The equation of state of the mass-imbalanced Hubbard model on a chain with triangles and four sites per cell

Spin-½ electrons move on an infinite one-dimensional lattice with sites A, B, C and D in each cell. Each cell's bonds, with the far end's cell offset in brackets, are of four types:
  α: A–B
  β: A–C, C–A(1)
  γ: C–D
  δ: A–A(1)
Coordination numbers are 5 for A, 1 for B and D, and 3 for C.

  H = Σ_bonds [−t↑ T↑_ij − t↓ T↓_ij] + Σ_sites U d_i,

with T↑_ij = c†_i↑ c_j↑ + h.c., T↓_ij = c†_i↓ c_j↓ + h.c., n_i = n_i↑ + n_i↓ and d_i = n_i↑ n_i↓. Here t↑ = 1, t↓ = 0.2 and U = 1. Let e(n) be the ground-state energy per site at n electrons per site. What do bounds on it prove about the chemical potential, the charge gap at n = 5/4 and phase separation?

Bounds are rounded outwards (lower ones down, upper ones up), and the lines' intercepts down. Percentages come from the printed numbers.

Lower bounds come from Anderson's argument. In a symmetry-averaged state equivalent terms have equal means, so one cell of H − μ Σ n_i has the same mean as any cluster operator h with the same total coefficient for each type of term. That mean is at least the lowest level of h over all particle numbers, or the sum of these if several clusters share h. The coefficients are optimized on the sites A0 C0 D0 A1 (I) and A0 B0 C0 A1 (II), and then on A0 C0 D0 A1 B1 C1 A2, there with T_ij and S_i·S_j allowed on further pairs (T_ij = Σ_σ (c†_iσ c_jσ + h.c.) and S_i the spin at i), in 4 s a point. Sites are named by position, so B1 is site B of cell 1. Upper bounds are from matrix-product states of bond dimension up to 56. The gap between the two is given relative to the energy that the upper bound gains over uncorrelated sites, filled at random so as to minimize just the on-site terms.

At n = 5/4, with sites numbered from 1 as listed, the coefficients on four sites, at μ = 0.97, round to
  h on I = −0.23(T↓_12 + T↓_24)/2 − 0.2 T↓_23 − 0.1 T↓_14 − 1.24(T↑_12 + T↑_24)/2 − T↑_23 − 0.1 T↑_14 + 0.09(d_1 + d_4)/2 + 0.97 d_2 + d_3 − 0.24(n_1 + n_4)/2 − 0.87 n_2 − 0.97 n_3.
  h on II = −0.2 T↓_12 − 0.1 T↓_13 − 0.07 T↓_34 − 0.1 T↓_14 − T↑_12 − 0.68 T↑_13 − 0.08 T↑_34 − 0.9 T↑_14 + 0.86 d_1 + 0.05 d_4 + d_2 + 0.03 d_3 − 0.65 n_1 − 0.08 n_4 − 0.97 n_2 − 0.1 n_3.
With 0, 1, 2, … electrons the lowest levels are about 0.00, −2.13, −2.95, −3.31, −3.483, −3.486, −3.481, −3.456, −2.10 on I; 0.00, −2.14, −2.95, −3.22, −3.353, −3.358, −3.336, −3.25, −1.66 on II. The proved minima give e ≥ [−3.4857 − 3.3582 + 0.97 × 5]/4 ≥ −0.4985. A separate certificate, not shown, has less rounded coefficients, and its own minima over all particle numbers give −0.4974.

The table's other lower bounds, including all those on 7 sites, come from separate certificates that are not shown. Unless stated otherwise, what follows uses the better lower bound in each row. Each certificate holds at every density, as a line of slope μ below e(n).
n | lower bound, 4 sites | lower bound, 7 sites | upper bound | uncorrelated sites | gap | the better bound's line
1/4 | −0.6515 | −0.5427 | −0.5243 | 0 | 3.5% | −0.3257 − 0.868n
1/2 | −0.7671 | −0.6733 | −0.6498 | 0 | 3.6% | −0.5258 − 0.295n
3/4 | −0.7774 | −0.6739 | −0.6525 | 0 | 3.3% | −0.8119 + 0.184n
1 | −0.6754 | −0.5868 | −0.5681 | 0 | 3.3% | −1.1188 + 0.532n
5/4 | −0.4974 | −0.4076 | −0.3538 | 0.2500 | 8.9% | −1.4839 + 0.861n
3/2 | −0.2458 | −0.1663 | −0.0388 | 0.5000 | 24% | −1.7998 + 1.089n
7/4 | 0.2175 | 0.2356 | 0.4382 | 0.7500 | 65% | −4.4719 + 2.69n
Exactly, e(0) = 0 and e(2) = 1.

Since e is convex, its slopes on either side of n lie between those of any chords to a lower and a higher density. The best chords give:
  n = 1/4: μ ≥ (−0.5427 − 0)/0.25 ≥ −2.18 and μ ≤ (−0.6498 + 0.5427)/0.25 ≤ −0.42
  n = 1/2: μ ≥ (−0.6733 + 0.5243)/0.25 ≥ −0.60 and μ ≤ (−0.6525 + 0.6733)/0.25 ≤ 0.09
  n = 3/4: μ ≥ (−0.6739 + 0.6498)/0.25 ≥ −0.10 and μ ≤ (−0.5681 + 0.6739)/0.25 ≤ 0.43
  n = 1: μ ≥ (−0.5868 + 0.6525)/0.25 ≥ 0.26 and μ ≤ (−0.3538 + 0.5868)/0.25 ≤ 0.94
  n = 5/4: μ ≥ (−0.4076 + 0.5681)/0.25 ≥ 0.64 and μ ≤ (−0.0388 + 0.4076)/0.25 ≤ 1.48
  n = 3/2: μ ≥ (−0.1663 + 0.5681)/0.5 ≥ 0.80 and μ ≤ (1 + 0.1663)/0.5 ≤ 2.34
  n = 7/4: μ ≥ (0.2356 + 0.3538)/0.5 ≥ 1.17 and μ ≤ (1 − 0.2356)/0.25 ≤ 3.06
The charge gap at n = 5/4, the jump of the slope, is at most 1.48 − 0.64 = 0.84. Chords cannot show that it is positive.

If two densities coexist, e is linear between them. That rules out these pairs, and any that enclose them:
  0 and 1/2: mixed with weights 1/2 and 1/2, they have energy at least −0.3367, but e(1/4) ≤ −0.5243;
  1/4 and 3/4: mixed with weights 1/2 and 1/2, they have energy at least −0.6083, but e(1/2) ≤ −0.6498;
  1/2 and 1: mixed with weights 1/2 and 1/2, they have energy at least −0.6301, but e(3/4) ≤ −0.6525;
  3/4 and 5/4: mixed with weights 1/2 and 1/2, they have energy at least −0.5408, but e(1) ≤ −0.5681;
  1 and 7/4: mixed with weights 2/3 and 1/3, they have energy at least −0.3127, but e(5/4) ≤ −0.3538;
  5/4 and 2: mixed with weights 2/3 and 1/3, they have energy at least 0.0616, but e(3/2) ≤ −0.0388.

At a given μ the density minimizes e − μn. A line a + sn and a trial value Φ of e − μn then require a + (s − μ)n ≤ Φ.
  At μ = −0.2 the state with n = 1/2 reaches −0.5498, so n ≥ (−0.5498 + 0.3257)/(−0.868 + 0.2) ≥ 0.33 and n ≤ (−0.5498 + 0.8119)/(0.184 + 0.2) ≤ 0.69.
  At μ = 0.6 the state with n = 1 reaches −1.1681, so n ≥ (−1.1681 + 0.8119)/(0.184 − 0.6) ≥ 0.85 and n ≤ (−1.1681 + 1.4839)/(0.861 − 0.6) ≤ 1.21.
  At μ = 1.3 the state with n = 3/2 reaches −1.9888, so n ≥ (−1.9888 + 1.4839)/(0.861 − 1.3) ≥ 1.15 and n ≤ (−1.9888 + 4.4719)/(2.69 − 1.3) ≤ 1.79.
  At μ = 2 the state with n = 7/4 reaches −3.0618, so n ≥ (−3.0618 + 1.4839)/(0.861 − 2) ≥ 1.38.